Lowest level of a polyomino of 16 squares with free, hard and attractive walls

· A · B · ·
C D E F G H
I J K L M N
· O P · · ·

In the union of these 16 unit squares, a particle has the energy ∫|∇ψ|² + ∮αψ², so that ∂ψ/∂n + αψ = 0 on the boundary. Here α = −1 along the top of C and the right of HN; α = ∞ (hard, ψ = 0) along the left of O and the top of GH; and α = 0 (free, or Neumann) on every other wall. Bound the lowest eigenvalue λ, in the continuum, and decide its sign. How does λ respond to a change of one wall?

Bounds are rounded outwards (lower ones down, upper ones up). Gaps come from the printed numbers.

Along a straight run of squares, the energy per unit probability is at least the lowest level of an interval with the same length and end coefficients.

direction | runs | length | α at the ends | level ≥
along x | A, B | 1 | 0, 0 | 0
along x | CDEFGH, IJKLMN | 6 | −1, 0 | −1.0001
along x | OP | 2 | 0, ∞ | 0.6168
along y | ADJO | 4 | 0, 0 | 0
along y | BFL, EKP | 3 | 0, 0 | 0
along y | CI | 2 | −1, 0 | −1.0665
along y | GM, HN | 2 | 0, ∞ | 0.6168

No square's two runs are cheaper than C's, so slicing gives λ ≥ −2.0666.

From above, try a piecewise bilinear ψ with these corner values:

 ·  1  1  0  0  ·  ·
 1  1  1  1  0  0  0
 0  0  0  1  2  5 14
 0  0  0  1  3  7 20
 ·  0  0  0  ·  ·  ·

Summed over A to P, ∫|∇ψ|² = (0 + 4 + 6 + 6 + 4 + 10 + 96 + 744 + 0 + 0 + 6 + 16 + 88 + 838 + 0 + 4)/6 = 911/3 and ∫ψ² = (36 + 4 + 12 + 12 + 22 + 40 + 156 + 1164 + 0 + 0 + 12 + 118 + 694 + 5176 + 0 + 4)/36 = 3725/18. The integral of ψ² is 1075/3 where α = −1. So λ ≤ −984/3725 ≤ −0.2641.

Hersch's method gives each shared edge its own number p, and adds p∫ψ² over that edge to the energy on one side and −p∫ψ² on the other, which changes nothing in total. Each square then separates into intervals with these Robin coefficients at their ends (α at walls), and λ is at least the lowest square's level. The table gives each interval's two coefficients and its ground state, with rounded constants and coordinates measured within the square, and adds up the exact levels, each rounded down.

square | x ends: ground state | y ends: ground state | level ≥
A | (0, 0): 1 | (−0.351, 0): cosh(0.629(1−y)) | −0.3962
B | (0, 0): 1 | (−0.351, 0): cosh(0.629(1−y)) | −0.3962
C | (0, 0.965): cos(0.849x) | (0.661, −1): cosh(1.06y + 0.73) | 0.7210 − 1.1179 = −0.3969
D | (−0.965, 0.29): cosh(1.10(1−x) + 0.27) | (0.525, 0.351): cos(0.900y − 0.53) | −1.2068 + 0.8099 = −0.3969
E | (−0.29, −0.139): cosh(0.672(1−x) − 0.21) | (0.056, 0): cos(0.234(1−y)) | −0.4514 + 0.0549 = −0.3965
F | (0.139, −0.269): cosh(0.418x + 0.35) | (−0.42, 0.351): cosh(0.471(1−y) + 0.96) | −0.1749 − 0.2215 = −0.3964
G | (0.269, −0.96): cosh(1.10x + 0.25) | (−0.714, ∞): sin(0.900(1−y)) | −1.2073 + 0.8105 = −0.3968
H | (0.96, −1): cosh(1.01x + 1.9) | (−0.785, ∞): sin(0.786(1−y)) | −1.0127 + 0.6179 = −0.3948
I | (0, 0.517): cos(0.663x) | (0, −0.661): cosh(0.914y) | 0.4390 − 0.8357 = −0.3967
J | (−0.517, 0.172): cosh(0.699(1−x) + 0.25) | (1.352, −0.525): sin(0.303y + 0.22) | −0.4884 + 0.0917 = −0.3967
K | (−0.172, −0.534): cosh(0.890x − 0.20) | (0.548, −0.056): cos(0.628y − 0.72) | −0.7913 + 0.3947 = −0.3966
L | (0.534, −0.803): cosh(0.873x + 0.71) | (0, 0.42): cos(0.606y) | −0.7630 + 0.3672 = −0.3958
M | (0.803, −0.957): cosh(0.985x + 1.1) | (0, 0.714): cos(0.757y) | −0.9693 + 0.5722 = −0.3971
N | (0.957, −1): cosh(1.01x + 1.8) | (0, 0.785): cos(0.785y) | −1.0137 + 0.6166 = −0.3971
O | (∞, −0.295): sin(1.36x) | (0, −1.352): cosh(1.50y) | 1.8406 − 2.2355 = −0.3949
P | (0.295, 0): cos(0.518(1−x)) | (0, −0.548): cosh(0.815y) | 0.2681 − 0.6643 = −0.3962

Hence λ ≥ −0.3971, set by M and N. Subdividing tightens this. Each row below uses the optimal p on its grid for the lower bound, and Rayleigh–Ritz with piecewise biquadratic functions for the upper one. The best trial state's kinetic energy is 1.57. Graded parts grow as 1:3:5:… from both ends.

parts per side | numbers p | functions | lower | upper | gap/kinetic energy | time
1 | 21 | 79 | −0.3967 | −0.3846 | 0.77% | 8 ms
2 equal | 106 | 287 | −0.3917 | −0.3867 | 0.32% | 20 ms
4 graded | 468 | 1087 | −0.3895 | −0.3875 | 0.13% | 60 ms
8 graded | 1960 | 4223 | −0.38855 | −0.38780 | 0.048% | 0.2 s
16 graded | 8016 | 16639 | −0.38820 | −0.38791 | 0.018% | 0.8 s

The attraction pulls λ below zero, which the bilinear trial state is the first to prove.

With a single wall changed, the same two methods give these enclosures of λ, for seven of the 16 walls.

wall | α | lower | upper
right of HN | −1 → 0 | −0.2589 | −0.2529
left of O | ∞ → 0 | −0.3916 | −0.3910
top of GH | ∞ → 0 | −0.9939 | −0.9938
top of C | −1 → 0 | −0.3869 | −0.3865
left of CI | 0 → ∞ | −0.3867 | −0.3864
right of A | 0 → ∞ | −0.3868 | −0.3864
top of E | 0 → ∞ | −0.3847 | −0.3843